Bounds on the magnetization curve of the spin-1/2 Heisenberg antiferromagnet on the J₁–J₂–J₃ honeycomb lattice, J = (1, 1/3, 1)

Spins 1/2 sit on the infinite J₁–J₂–J₃ honeycomb lattice. Its 2D cell has two sites (A1, A2), and A2(−1,0) is A2 shifted by (−1,0) cells. Each cell's twelve bonds form three symmetry classes:
class 1, J₁ = 1: A1–A2, A1–A2(−1,0), A1–A2(0,−1) (first neighbours, making a connected net)
class 2, J₂ = 1/3: A1–A1(1,0), A1–A1(0,1), A1–A1(1,−1), A2–A2(1,0), A2–A2(0,1), A2–A2(1,−1) (second neighbours, making separate nets)
class 3, J₃ = 1: A1–A2(1,−1), A1–A2(−1,1), A1–A2(−1,−1) (third neighbours, making separate nets)
H = Σ J Sᵢ·Sⱼ − h Σ Sᶻᵢ counts each bond once, with ħ = 1. Bound the ground-state energy per site e at every h ≥ 0, and the field h* at which all spins become polarized.

Decimal bounds and ranges are rounded outwards (lower ends down, upper ends up). Gaps come from the rounded bounds.

Let c₁, c₂, c₃ be the mean of ⟨S·S⟩ over each class, and m that of ⟨Sᶻ⟩. Then e = (3/2)c₁ + c₂ + (3/2)c₃ − hm. A piece with total spin T has Tᶻ ≤ T, so any rising line under its levels, plotted against T, is an operator inequality in Tᶻ. Averaged over the piece's symmetry copies, it holds for these means in any state. S₁, S₂, … are a piece's spins as listed, and a sum of spins shares its letter with its quantum number.

The bond A1–A2 has levels −3/4, 1/4 at T = 0, 1, so c₁ ≥ max[−3/4, 2m − 3/4].
The bond A1–A1(1,0) likewise gives c₂ ≥ max[−3/4, 2m − 3/4].
The bond A1–A2(1,−1) likewise gives c₃ ≥ max[−3/4, 2m − 3/4].
(a) On the complete multipartite graph of 1 + 1 + 2 + 2 sites {A2, A1(1,−1), A1, A1(1,0), A2(0,−1), A2(1,−1)}, K = S₃+S₄, L = S₅+S₆ and T = S₁+S₂+K+L give S₁·S₂ + S₁·K + S₁·L + S₂·K + S₂·L + K·L = (1/2)T(T+1) − (1/2)L(L+1) − (1/2)K(K+1) − 3/4. Its lowest level for each T is −11/4, −7/4, 1/4, 13/4 at T = 0, 1, 2, 3, and Tᶻ averages to 6m. So
  6c₁ + 4c₂ + 3c₃ ≥ max[−11/4, 6m − 11/4, 12m − 15/4, 18m − 23/4].
(b) On the three-arm star {A1, A2(1,−1), A2(−1,1), A2(−1,−1)}, K = S₂+S₃+S₄ and T = S₁+K give S₁·K = (1/2)T(T+1) − (1/2)K(K+1) − 3/8. Its lowest level for each T is −3/4, −5/4, 3/4 at T = 0, 1, 2, and Tᶻ averages to 4m. So
  3c₃ ≥ max[−5/4, 8m − 13/4].

Minimizing e under these, with c₁ ≤ 1/4, c₂ ≤ 1/4, c₃ ≤ 1/4 and |m| ≤ 1/2, gives a broken line:
h | optimal c₁, c₂, c₃ | optimal m | e ≥
0 to 3/2 | 1/4, −3/4, −5/12 | 0 | −1
3/2 to 9/2 | 7/36, −5/12, −5/12 | 1/6 | −3/4 − (1/6)h
9/2 to 6 | 5/36, −1/12, −1/12 | 1/3 | −(1/3)h
above 6 | 1/4, 1/4, 1/4 | 1/2 | 1 − (1/2)h
As e is concave in h, and its slope is at least −1/2, only the corners need proof, each by a positive combination of the inequalities:
  h = 0: e = (1/4)(6c₁ + 4c₂ + 3c₃) + (3/4)c₃ ≥ −11/16 − 5/16 = −1
  h = 3/2: e = (1/4)(6c₁ + 4c₂ + 3c₃ − 6m) + (3/4)c₃ ≥ −11/16 − 5/16 = −1
  h = 9/2: e = (3/4)(c₃ − 2m) + (1/4)(6c₁ + 4c₂ + 3c₃ − 12m) ≥ −9/16 − 15/16 = −3/2
  h = 6: e = (3/4)(c₃ − 2m) + (1/4)(6c₁ + 4c₂ + 3c₃ − 18m) ≥ −9/16 − 23/16 = −2

Trial states give upper bounds. In the cone state the spins have azimuth 0° at A1, 180° at A2 in every cell, and one polar angle θ. So e ≤ −(1/2) sin²θ + cos²θ − (1/2)h cos θ, which is least at cos θ = (1/6)h, up to 1.
State 1 has A1 down and the rest up: c₁ = −1/4, c₂ = 1/4, c₃ = −1/4 and m = 0, so e ≤ −1/2.
State 2 has all spins up: c₁ = 1/4, c₂ = 1/4, c₃ = 1/4 and m = 1/2, so e ≤ 1 − (1/2)h.

The pieces are added one at a time below. Gaps are relative to 0.500, the size of the trial energy at h = 0. The last column is what the inequalities allow once e is at most the trial energy, before that is rounded.
h | e ≥ from bonds | with (a) | with (b) | e ≤ | gap | m over its saturated value
0 | −3.000 | −1.250 | −1.000 | −0.500 (state 1) | 100% | ≤ 0.45
1 | −3.000 | −1.250 | −1.000 | −0.541 (cone) | 92% | ≤ 0.55
2 | −3.000 | −1.250 | −1.084 | −0.666 (cone) | 84% | ≤ 0.67
3 | −3.000 | −1.250 | −1.250 | −0.875 (cone) | 75% | ≤ 0.75
4 | −3.000 | −1.417 | −1.417 | −1.166 (cone) | 50% | 0.13 to 0.84
5 | −3.000 | −1.667 | −1.667 | −1.541 (cone) | 25% | 0.30 to 0.92

Above h = 6 the lower bound equals the polarized state's energy, so h* ≤ 6. The cone is lower than that state up to h = 6. So h* = 6 exactly.